Weighted clusters for the spin-1/2 J–Q model on a bond-depleted simple cubic lattice, J = (1, 1, 1, 1), Q = 2

Spins 1/2 sit on an infinite simple cubic lattice with 1/15 of its bonds removed. Its 3D cell has five sites (A1 to A4, B), and A1(1,0,0) is A1 shifted by (1,0,0) cells. Each cell's 14 bonds form four symmetry classes:
class 1, J₁ = 1: A1–A1(1,0,0), A2–A2(1,0,0), A3–A3(1,0,0), A4–A4(1,0,0) (making chains)
class 2, J₂ = 1: A1–B, A2–B(0,1,0), A3–B(0,1,1), A4–B(0,0,1) (making four-arm stars)
class 3, J₃ = 1: A1–A3(0,0,−1), A2–A4(0,1,0) (making dimers)
class 4, J₄ = 1: A1–A2, A1–A4, A2–A3, A3–A4 (making squares)
H = Σ J Sᵢ·Sⱼ − Q Σ R counts each bond once, with Q = 2 and ħ = 1. Each cell has a term R on the rings A1–A2–B(0,1,0)–A3(0,0,−1), A1–A3(0,0,−1)–A4(0,0,−1)–B, A1–A4–A2(0,−1,0)–B and A2–A3–B(0,1,1)–A4(0,1,0). On a ring 1–2–3–4, R = Π₁₂Π₃₄ + Π₁₄Π₂₃, with the singlet projector Πᵢⱼ = 1/4 − Sᵢ·Sⱼ. Bound the ground-state energy per site, e.

Bounds are rounded outwards (lower ones down, upper ones up). Unless stated otherwise, gaps and percentages come from the printed numbers.

Let c₁, c₂, c₃, c₄ be the means of ⟨S·S⟩ over each class and r that of ⟨R⟩ over the rings. Then e = 0.8 c₁ + 0.8 c₂ + 0.4 c₃ + 0.8 c₄ − 1.6 r. One bond has S·S = −3/4, 1/4 at total spin 0, 1, with levels −0.75, 0.25. R lies between 0 and 3/2. Term by term, e ≥ −(14/5) × 0.75 − (4/5) × 3 = −4.5000.

Any state bounds e from above. These repeat a unit along the given cell vectors, perhaps with commuting or disjoint gates on top, so that interval arithmetic can evaluate them on the infinite lattice.
optimized unit | repeated by | e ≤
ten unentangled spins | (2,0,0) (1,0,−1) (1,−1,0) | −1.5 + 10⁻⁶
one 12-site and one 8-site cluster | (3,1,0) (1,0,1) (1,−1,0) | −1.8947
one 12-site and one 8-site cluster joined by five 4-site gates | (3,1,0) (1,0,1) (1,−1,0) | −2.0130

For Anderson's cluster bound, spread one cell's total couplings, 4 for c₁, 4 for c₂, 2 for c₃, 4 for c₄ and −8 for r, over the matching terms in a cluster, to make an operator W. Averaged over its symmetry copies, ⟨W⟩ = 5e in the ground state, so e ≥ λ/5 for its lowest eigenvalue λ. The weights can be tuned, and other terms added with weights that cancel over equivalent places, since neither changes that average. These are five of 38 clusters tried with tuned weights, each the best trade-off of bound and simplicity in its size range, except III, picked as a weaker contrast:
I, A1 with its six neighbours and one further site: A1, A2, A3(0,0,−1), A4, B, A1(1,0,0), A1(−1,0,0), A4(0,0,−1)
II, a class-2 bond with its eight neighbours: A1, B, A2(0,−1,0), A4, A3(0,0,−1), A4(0,0,−1), A2, A3(0,−1,−1), A1(1,0,0), A1(−1,0,0)
III, a square with eight of its 16 neighbours: A1, A1(1,0,0), A3(1,0,−1), A3(0,0,−1), A2, A2(1,0,0), A4(0,0,−1), A4(1,0,−1), B, B(1,0,0), B(0,1,0), B(1,1,0)
IV, a class-2 bond with its eight neighbours and three further sites: A1, B, A2(0,−1,0), A4, A3(0,0,−1), A4(0,0,−1), A2, A3(0,−1,−1), A1(0,−1,0), A1(1,0,0), A1(−1,0,0), A3(1,0,−1), A3(−1,0,−1)
V, a class-2 bond with its eight neighbours and four further sites: A1, B, A2(0,−1,0), A4, A3(0,0,−1), A4(0,0,−1), A2, A3(0,−1,−1), A1(0,−1,0), A1(1,0,0), A1(−1,0,0), A2(0,−1,−1), A3(1,0,−1), A3(−1,0,−1)

The table has certified lower bounds on e, with the number of free weights in brackets. The gap is from a row's best bound to the best trial state's energy, relative to 1.8130, that state's depth below the infinite-temperature energy −0.2.
cluster | sites | bonds by class | equal weights | tuned weights | added pair terms | added four-site terms | gap | seconds
I | 8 | 2+2+1+3 | −3.1950 | −2.5414 (3) | −2.5296 (6) | none free | 28% | 0.2
II | 10 | 2+4+2+3 | −2.8766 | −2.3439 (7) | −2.3306 (17) | −2.3144 (57) | 17% | 0.9
III | 12 | 4+8+2+4 | −2.9877 | −2.6597 (2) | −2.6596 (3) | −2.6583 (6) | 36% | 0.6
IV | 13 | 4+4+5+4 | −2.6880 | −2.3146 (12) | −2.2721 (31) | not run | 14% | 6
V | 14 | 4+4+6+5 | −2.5194 | −2.3038 (15) | −2.2585 (42) | not run | 14% | 26
On V, tuned weights close 43% of the gap from −2.5194 and added pair terms 8.9%. The 10 sites of II beat the 12 of III by 0.3439.

Number the sites of IV from 1 to 13. Each row's terms share its weight evenly.
for | terms | equal weight | mean in a ground state of that W | tuned weight
c₁ | 1–10, 1–11 | 2 | −0.120 | 4.4
c₁ | 5–12, 5–13 | 2 | −0.178 | −0.4
c₂ | 1–2 | 1 | −0.400 | 3.4
c₂ | 2–3 | 1 | −0.478 | −0.8
c₂ | 2–6 | 1 | −0.168 | −0.5
c₂ | 2–8 | 1 | −0.233 | 1.9
c₃ | 1–5 | 0.4 | −0.186 | 4.1
c₃ | 3–4 | 0.4 | −0.408 | −1.7
c₃ | 8–9 | 0.4 | −0.664 | −0.7
c₃ | 10–12, 11–13 | 0.8 | −0.670 | 0.3
c₄ | 1–4 | 1 | −0.509 | 2.7
c₄ | 1–7 | 1 | −0.106 | 5.3
c₄ | 3–9 | 1 | −0.273 | −1
c₄ | 5–6 | 1 | −0.648 | −3
r | 1–4–3–2 | −8/3 | 1.280 | −3.1
r | 1–5–6–2 | −8/3 | 0.934 | −3.5
r | 9–3–2–8 | −8/3 | 1.157 | −1.4
Equal weights let r be 0.934 on 1–5–6–2 but 1.280 on the equivalent 1–4–3–2. Tuning gives these two terms the weights −3.5 and −3.1, and both means become 0.914 in a mixture of the tuned W's lowest states. For total Sᶻ = 1/2, 3/2, 5/2, 7/2, 9/2, W's lowest levels are −11.5762, −11.5762, −11.5721, −11.5365, −10.9395, and no other sector goes below the least of them. With these rounded weights, interval Cholesky factorization proves W ≥ −11.5763, so e ≥ −2.3153. The table's −2.3146 comes from a separate certificate, with the weights tuned to seven decimals.

That optimum still tells apart operators that the lattice makes equivalent. Added terms equalize the sets (a), (b) and (c) in turn, each the best of up to four tried, using eight of the 19 further free weights.
set | added terms | mean just before its turn | weight
(a) | S·S on 1–9 | −0.132 | 1
(a) | S·S on 4–6 | −0.251 | −0.65
(a) | S·S on 5–8 | −0.235 | −0.35
(b) | S·S on 1–3 | 0.196 | −1.1
(b) | S·S on 1–6 | 0.196 | −0.68
(b) | S·S on 3–8 | 0.218 | 0.63
(b) | S·S on 5–7 | 0.229 | 1.71
(b) | S·S on 6–8 | 0.200 | −0.56
(c) | S·S on 4–10, 4–11 | 0.209 | −0.21
(c) | S·S on 6–12, 6–13 | 0.204 | −1.19
(c) | S·S on 7–10, 7–11 | 0.236 | 1.4
The 17 earlier weights are now 4.52, −0.52, 3.59, −0.96, −0.11, 1.48, 4.53, −1.79, −0.98, 0.24, 2.42, 5.3, −1.12, −2.6, −3.01, −3.17, −1.82. With this rounding, W ≥ −11.4404, so e ≥ −2.2881, a gain of 0.0272. With unrounded weights, the three steps bring 43%, 35% and 22% of the gain. The table's −2.2721 comes from a separate certificate, with all 31 free weights tuned to seven decimals.

The best lower bound is the table's entry for V with added pair terms, whose certificate isn't printed. So −2.2585 ≤ e ≤ −2.0130, which is 0.5130 to 0.7585 below the unentangled state's −1.5. Diagonalizing 20 sites with periods (3,1,0) (1,0,1) (1,−1,0) gives an uncertified −2.1834.
uncertified mean | optimum of cluster V | best trial state | difference × coefficient in e
c₁ | −0.1989 | −0.1434 | 0.0444
c₂ | −0.3448 | −0.3390 | 0.0046
c₃ | −0.3932 | −0.3937 | −0.0002
c₄ | −0.3085 | −0.2601 | 0.0387
r | 0.8870 | 0.7884 | 0.1578
The last column adds up to 0.2453, which differs from cluster V's gap of 0.2455 owing to rounding.

Retuning cluster IV, without added terms, at other values of Q gives these bounds, beside some of its uncertified means:
Q | e ≥ | r
0.5 | −1.2537 | 0.83
1 | −1.5961 | 0.88
1.5 | −1.9517 | 0.90
2.5 | −2.6821 | 0.92
3 | −3.0525 | 0.93
4 | −3.7989 | 0.94
Used as a trial state at another Q, the original ground state has energy e + (−0.8 r)(Q − 2), which can't be below that row's bound. Since e ≤ −2.0130, Q = 4 gives r ≤ (−3.7989 + 2.0130)/(−1.6) ≤ 1.117 and Q = 0.5 gives r ≥ (−1.2537 + 2.0130)/1.2 ≥ 0.632.